Delsarte–Yudin and Cohn–Woo three-point bounds for 19 particles on the sphere S⁵ with the logarithmic repulsion −ln r

N = 19 classical particles lie on the unit sphere in ℝ⁶, and r is the chord between two. The energy E sums −ln r over all 171 pairs, and E₀ is its minimum.

Bounds are rounded outwards (lower ones down, upper ones up). The percentages that pairs and triples leave or close come from the printed bounds, and shares of the slack are rounded so that they add up.

With t = x·y = 1 − r²/2, a pair has f(t) = −½ ln(2 − 2t). The zonal polynomials of S⁵ are P₁ = t, P₂ = (6t² − 1)/5, P₃ = (8t³ − 3t)/5, P₄ = (80t⁴ − 48t² + 3)/35, … By the addition theorem, each structure factor S_k = 1 + (2/19) Σ_pairs P_k(t) is a sum of squares. For h = Σ c_k P_k,
E = 180.5 c₀ − 9.5 h(1) + Σ_pairs (f − h) + 9.5 Σ_(k≥1) c_k S_k,
so E₀ ≥ 180.5 c₀ − 9.5 h(1) if h ≤ f and c₁, c₂, … ≥ 0.

Where should h touch f? The uniform moments are ⟨t^j⟩ = 0, 1/6, 0, 1/16, … If S₁ to S_m vanished, a particle's 18 partners would have Σ t^j = 19⟨t^j⟩ − 1 = −1, 13/6, −1, 3/16, … up to j = m. Rule m, the Gauss or Radau quadrature for these sums, puts w partners at each root t of a polynomial. As f's derivatives are nonnegative, its Hermite interpolant there is an h ≤ f. Each has c_k ≥ 0, and proves E₀ ≥ 9.5 Σ w f. The last column is the rule's own 1 + Σ w P_(m+1)(t), which no real configuration can make negative. All entries are calculated from the unrounded t and w.
m | polynomial | t (w) | f(t) | lower bound | S_(m+1)
1 | 18t + 1 | −1/18 (18) | −0.3736 | −63.89 | −2.5
2 | (t + 1)(102t − 7) | −1 (2.09), 0.069 (15.91) | −0.6931, −0.3110 | −60.779 | −1.7
3 | 72t² + 30t − 7 | −7/12 (5.33), 1/6 (12.67) | −0.5763, −0.2554 | −59.9359 | 1.0
At m = 4 the rule needs w = −17 at t = −1. Rule 3 has S₅ = 2.2, S₆ = 0.78, S₇ = 0.30, S₈ = 1.2, S₉ = 1.2, and nothing negative up to k = 16, so by duality those degrees add nothing.

For an explicit h of degree 3, round the nodes to −0.6, −0.6, 0.2, 0.2 (doubled where h is tangent). Calculated unrounded and shown to 6 decimals, f's divided differences are
order 0: −0.581575, −0.581575, −0.235002, −0.235002
order 1: 0.3125, 0.433217, 0.625
order 2: 0.150896, 0.239729
order 3: 0.111041
h = −0.581575 + 0.3125(t + 0.6) + 0.150896(t + 0.6)² + 0.111041(t + 0.6)²(t − 0.2)
= −0.347748 + 0.5069t + 0.261937t² + 0.111041t³
= −0.304092 + 0.548541 P₁ + 0.218281 P₂ + 0.0694 P₃.
Here f − h = (t + 0.6)²(t − 0.2)² f⁽⁴⁾(ξ)/24 ≥ 0, h(1) = 0.53213 and E₀ ≥ −59.944.

Could real particles follow rule 3? Call its shells A, B. The polynomials ℓ_a = Σ ℓ_ak P_k that are 1 on shell a and 0 on the others are 0.2222 − 1.3333 P₁, 0.7778 + 1.3333 P₁. Sums of their products would be uniform averages, so a pair in shell c, at t, would carry 19 Σ ℓ_ak ℓ_bk P_k(t)/n_k − ℓ_a(1)δ_bc − ℓ_b(1)δ_ac triangles with the other sides a and b, where n_k = 1, 6 counts harmonics. The table uses the unrounded t and ℓ.
ab on c | Gram determinant | count
AA on A | −0.418 | −0.123
AB on A | 0.405 | 4.457
BB on A | 0.572 | 8.21
AA on B | 0.405 | 1.877
AB on B | 0.572 | 3.457
BB on B | 0.926 | 8.21
The count is negative for AA on A. About one particle, each of its B partners would see others at azimuthal cosines −0.629 (×3.457), 0.143 (×8.21), so (from the unrounded values) their structure factors on S⁴ would start 0, 0, 0.29, 1.2, 2.11, 0.55.

For three distinct particles x, y, z let u = x·y, v = x·z, p = y·z − uv and q = (1 − u²)(1 − v²). The zonal polynomials of the azimuths about x become Q₀ = 1, Q₁ = p, Q₂ = (5p² − q)/4, Q₃ = (7p³ − 3pq)/4, Q₄ = (21p⁴ − 14p²q + q²)/8, Q₅ = (33p⁵ − 30p³q + 5pq²)/8, … Averaged over triples, M_k[i, j] = 17⟨u^i v^j Q_k⟩ + ⟨u^(i+j) (1 − u²)^k⟩ is positive semidefinite, by the same addition theorem, and the Gram determinant requires q ≥ p². A semidefinite program adds this up to total degree D, and interval arithmetic verifies its bound.
D | moments | nearest shells t (w) with w > 0.06, uncertified | lower bound | seconds
6 | 22 | −0.58 (5.2), −0.09 (0.5), 0.17 (12.3) | −59.9258 | 0.1
8 | 40 | −0.61 (4.6), −0.23 (1), 0.13 (8.6), 0.25 (3.8) | −59.8972 | 0.2
10 | 66 | −0.65 (2.5), −0.54 (2.4), 0.01 (3.7), 0.2 (9.4) | −59.8943 | 0.8
12 | 101 | −0.72 (0.7), −0.57 (4.2), −0.13 (1.2), 0.15 (8.6), 0.24 (3.3) | −59.8881 | 5.4
14 | 146 | …, −0.62 (2.8), −0.52 (2.3), −0.08 (1), 0.17 (10.6), 0.26 (1.1) | −59.8875 | 9.0
16 | 203 | −0.57 (5.6), 0.17 (12.4) | −59.8867 | 46

The best of 1000 numerical descents has, numerically, 5 kinds of site (8 + 6 + 2 + 2 + 1), with t from −0.827 to 0.406. Its verified energy gives −59.8867 ≤ E₀ ≤ −59.8496. Random positions average −49.875, so the correlation energy (the amount that the upper bound saves) is 9.975. Pairs alone leave 0.87% of the correlation energy. Triples close 11.7% of that at D = 6, 44.8% at D = 8, 48.2% at D = 10, 55.4% at D = 12, 56.1% at D = 14 and 57.0% at D = 16, leaving 0.37%.

At D = 8 the gain over pairs (uncertified) falls to 64% without M₀, 27% without M₁ and 54% without M₂. It stays above 95% without any one of q ≥ p², M₃ and M₄. At D = 16, S₁ to S₅ are 0, 0, 0.077, 0.92, 2.2 in the relaxed optimum (where 0 means under 10⁻⁴) and 0, 0.0090, 0.020, 1.2, 1.9 in the trial. On the trial, the certificate's slack comes from penalized triangles (35%), M₂ (27%), M₃ (21%), M₁ (9%) and smaller terms (8%). No pair's slack can exceed the gap, so interval bounds on it show that a ground state has every r ≥ 0.35.